Anticommutation bounds for Ising bonds with mixed axes on a triangular orthobicupola

With Pauli matrices X, Y, Z on 12 sites, H is the sum of
XᵢXⱼ on i–j = 1–2, 1–6, 2–3, 4–5, 5–6, 7–8, 7–9, 8–9, 10–11, 10–12, 11–12
ZᵢZⱼ on i–j = 1–7, 1–10, 2–7, 2–10, 3–4, 3–8, 3–11, 4–8, 4–11, 5–9, 5–12, 6–9, 6–12
Bound its lowest eigenvalue E₀.

Bounds, including those on the stars' eigenvalues, are rounded outwards (lower ones down, upper ones up). Percentages come from the printed bounds.

The 24 terms alone give E₀ ≥ −24×1 = −24. If strings P anticommute in pairs, (Σ cP)² = Σ c². Split H into such groups, and add up their minima:
  X₁X₂ + Z₂Z₁₀ ≥ −√2
  X₁X₆ + Z₆Z₉ ≥ −√2
  X₂X₃ + Z₃Z₈ ≥ −√2
  X₄X₅ + Z₃Z₄ ≥ −√2
  X₅X₆ + Z₆Z₁₂ ≥ −√2
  X₇X₈ + Z₂Z₇ ≥ −√2
  X₇X₉ + Z₁Z₇ ≥ −√2
  X₈X₉ + Z₅Z₉ ≥ −√2
  X₁₀X₁₁ + Z₁Z₁₀ ≥ −√2
  X₁₀X₁₂ + Z₅Z₁₂ ≥ −√2
  X₁₁X₁₂ + Z₃Z₁₁ ≥ −√2
  Z₄Z₈ ≥ −1
  Z₄Z₁₁ ≥ −1
So E₀ ≥ −11×√2 − 2×1 ≥ −17.557.

Halving some terms between two groups does better:
  X₁X₂ + Z₂Z₁₀ ≥ −√2
  X₁X₆ + Z₁Z₁₀ ≥ −√2
  X₂X₃ + Z₂Z₇ ≥ −√2
  0.5X₄X₅ + Z₃Z₄ ≥ −√1.25
  0.5X₄X₅ + Z₅Z₁₂ ≥ −√1.25
  X₅X₆ + Z₆Z₉ ≥ −√2
  0.5X₇X₈ + Z₁Z₇ ≥ −√1.25
  0.5X₇X₈ + Z₃Z₈ ≥ −√1.25
  X₇X₉ + Z₅Z₉ ≥ −√2
  X₈X₉ + Z₄Z₈ ≥ −√2
  X₁₀X₁₁ + Z₄Z₁₁ ≥ −√2
  X₁₀X₁₂ + Z₆Z₁₂ ≥ −√2
  X₁₁X₁₂ + Z₃Z₁₁ ≥ −√2
So E₀ ≥ −9×√2 − 4×√1.25 ≥ −17.201.

Or split H into stars, each with half of each of one site's bonds. Their lowest eigenvalues are at least −1.415 for {1,2,5…12} and −1.582 for {3,4}, so E₀ ≥ −17.314.

From above, take a stabilizer state with Z₁Z₇ = Z₁Z₁₀ = Z₂Z₇ = Z₃Z₈ = Z₃Z₁₁ = Z₄Z₈ = Z₅Z₉ = Z₅Z₁₂ = Z₆Z₉ = −1. Then Z₂Z₁₀ = Z₁Z₇·Z₁Z₁₀·Z₂Z₇ = −1, Z₄Z₁₁ = Z₃Z₈·Z₃Z₁₁·Z₄Z₈ = −1, Z₆Z₁₂ = Z₅Z₉·Z₅Z₁₂·Z₆Z₉ = −1 and Z₃Z₄ = Z₃Z₈·Z₄Z₈ = +1 (frustrated). The other 11 terms average 0, as each anticommutes with one of these (X₁X₂ with Z₁Z₇, X₁X₆ with Z₁Z₇, X₂X₃ with Z₂Z₇, X₄X₅ with Z₄Z₈, X₅X₆ with Z₅Z₉, X₇X₈ with Z₁Z₇, X₇X₉ with Z₁Z₇, X₈X₉ with Z₃Z₈, …). So E₀ ≤ −12×1 + 1 = −11.

A Lanczos vector on 4096 states certifies E₀ ≤ −12.38966. Relative to that upper bound, the groups are 39% off, the stars 40% and the stabilizer state 11%. A moment bound minimizes ⟨H⟩ requiring only ⟨O†O⟩ ≥ 0, for O in the span of 1 and:
  the 36 single Paulis (20 moments after symmetry): E₀ ≥ −19.001, 53% off
  the 24 terms, knowing only which anticommute (Lovász): E₀ ≥ −17.030, 37% off
  the terms, with their true products (74 moments): E₀ ≥ −13.605, 9.8% off
  + all strings on a site or bond (214 moments, 0.1 s): E₀ ≥ −12.906, 4.2% off
  + products of touching terms (396 moments, 0.3 s): E₀ ≥ −12.453, 0.51% off
  + products of any two terms (1402 moments, 12 s): E₀ ≥ −12.38967, <0.001% off

Uncertified means of each type of term:
term | Lovász | last relaxation | a ground state
XX | −0.646 | −0.256 | −0.256
ZZ | −0.763 | −0.737 | −0.737